Stretching zero-point energy of methyl hypochlorite

Consider the 5 bonds of methyl hypochlorite (SMILES COCl), leaving out all other motion: 1 is O–Cl (1.729 Å, a = 1.9 Å⁻¹); 2 is C–O (1.414 Å, a = 1.98 Å⁻¹); 3 and 4 are C–H (1.104 Å, a = 1.95 Å⁻¹); 5 is C–H (1.102 Å, a = 1.92 Å⁻¹). With Δrᵢ a bond's extension and aᵢ its Morse parameter, let xᵢ = aᵢΔrᵢ ∈ ℝ, pᵢ = −i∂/∂xᵢ and yᵢ = 1 − exp(−xᵢ). Wilson's kinetic matrix and B3LYP/def2-SVP force constants, rounded and without couplings under 0.4%, give symmetric matrices g and f. In cm⁻¹, H = p·gp + y·fy, with

p·gp = 5.55p₁² + 9.64p₂² + 68.9(p₃² + p₄²) + 66.8p₅² − 2.8p₁p₂ − 4.1(p₂p₃ + p₂p₄) − 2.6p₂p₅ − 3.6p₃p₄ − 3.5(p₃p₅ + p₄p₅),
y·fy = 22000y₁² + 33700y₂² + 34200(y₃² + y₄²) + 36200y₅² + 4000y₁y₂ − 880y₁y₅ + 3100(y₂y₃ + y₂y₄) + 2400y₂y₅ + 530y₃y₄ + 300(y₃y₅ + y₄y₅).

Bound its lowest eigenvalue E. All claims are about this model, not about experiment.

Bounds, including any figure marked "at least", are rounded outwards (lower ones down, upper ones up); within lower bounds, ε and d·η/2 are rounded up, and the bonds' energies down. The percentages below come from the printed numbers.

Uncoupled, each bond would be a Morse oscillator with energy √(gᵢᵢfᵢᵢ) − gᵢᵢ/4, in all 348.041 + 567.562 + 2·1517.825 + 1538.343 = 5489.596. Since |2gᵢⱼpᵢpⱼ| ≤ ε(gᵢᵢpᵢ² + gⱼⱼpⱼ²) for ε = |gᵢⱼ|/√(gᵢᵢgⱼⱼ), and likewise for f, paying for the cross terms leaves the shares (0.808, 0.596, 0.867, 0.867, 0.896) of the gᵢᵢ and (0.91, 0.799, 0.941, 0.941, 0.939) of the fᵢᵢ. So E ≥ 298.5 + 391.88 + 2·1371.58 + 1411.39 = 4844.93, and with one quantum in bond 1 the next level is at least 5435.22.

Completing a square with any vector field F(x) gives p·gp ≥ div F − F·g⁻¹F. Take F = N(y − η) for a matrix N with diagonal d, so that div F = Σdᵢ(1 − yᵢ), and put η = f⁻¹d/2. What remains is a quadratic form, and

E ≥ tr N − d·η/2 whenever f − Nᵀg⁻¹N ⪰ 0.

For N = diag(304.9, 494.5, 1474.3, 1474.3, 1498.3) that matrix has the pivots 4600, 5900, 2140, 1620, 9.68, and E ≥ 5246.3 − 48.57. The choice N = √(gf) makes the matrix vanish. Its trace is half the sum of the harmonic frequencies 684.5, 1129.1, 3009.5, 3097.9, 3133.8, which before their rounding is at least 5527.364. It has d = (344.61, 561.04, 1533.74, 1533.74, 1554.24) and η = (0.00779, 0.00509, 0.0219, 0.0219, 0.0212), whose unrounded values give d·η/2 ≤ 52.889.

From above, take the product of exp(−bᵢ(1 − mᵢ)xᵢ + bᵢyᵢ), with b = (62.96, 59.13, 22.28, 22.28, 23.28) and means ⟨y⟩ = m = (0.00789, 0.00521, 0.0219, 0.0219, 0.0212). Its energy is 2719.40 (kinetic) + 2719.22 (variances) + 52.88 (m·fm). Ritz's method multiplies it by polynomials in y. Each distance below is to the best opposite bound, 5474.475 or 5474.542, relative to the anharmonic correction 52.889.

method | bound | distance | time
N diagonal | ≥ 5197.73 | 523% | 30 ms
N on bonds that meet (19 entries) | ≥ 5462.7 | 22% | 40 ms
N full (25 entries) | ≥ 5474.475 | 0.13% | 20 ms
degree 0 (1 function) | ≤ 5491.5 | 32% | 40 ms
degree 2 (21 functions) | ≤ 5474.94 | 0.88% | 30 ms
degree 4 (126 functions) | ≤ 5474.551 | 0.14% | 50 ms
degree 6 (462 functions) | ≤ 5474.542 | 0.13% | 50 ms

Temple's inequality cannot start, since 5435.22 is 39.3 below the trial energy. So 5474.475 ≤ E ≤ 5474.542 for methyl hypochlorite, and the uncoupled value is too high by at least 15.

Forcing some entries of N to zero, and maximizing its trace again, shows what the 5 kinds of pair with the largest |NᵢⱼNⱼᵢ| are worth; the loss is the fall in the lower bound. Couplings are relative to the geometric mean of the diagonal, and the correlation of the y's is the Ritz state's.

pairs | bonds | in g | in f | correlation | loss
(1,2) | O–Cl, C–O | −0.191 | 0.073 | −0.130 | 52
(2,3) (2,4) | C–O, C–H | −0.080 | 0.046 | −0.056 | 44
(3,5) (4,5) | C–H, C–H | −0.026 | 0.004 | −0.014 | 47
(2,5) | C–O, C–H | −0.051 | 0.034 | −0.039 | 11
(3,4) | C–H, C–H | −0.026 | 0.008 | −0.016 | 29

For other masses, recalculate the full N, and the Ritz value at degree 6 with b and m adapted to the new g. A deuteron on bond 3 makes g₃₃ = 37.12 and 5072.194 ≤ E ≤ 5072.267. A deuteron on bond 5 makes g₅₅ = 35.99 and 5067.506 ≤ E ≤ 5067.577. In this model deuterium therefore prefers bond 5 (C–H), by at least 4.6 cm⁻¹.

Gaps and ratios use the printed bounds unless stated. Intermediate decimals and uncertified values are each rounded from full precision. The final lower bound is that of the full N, kept to eight decimals.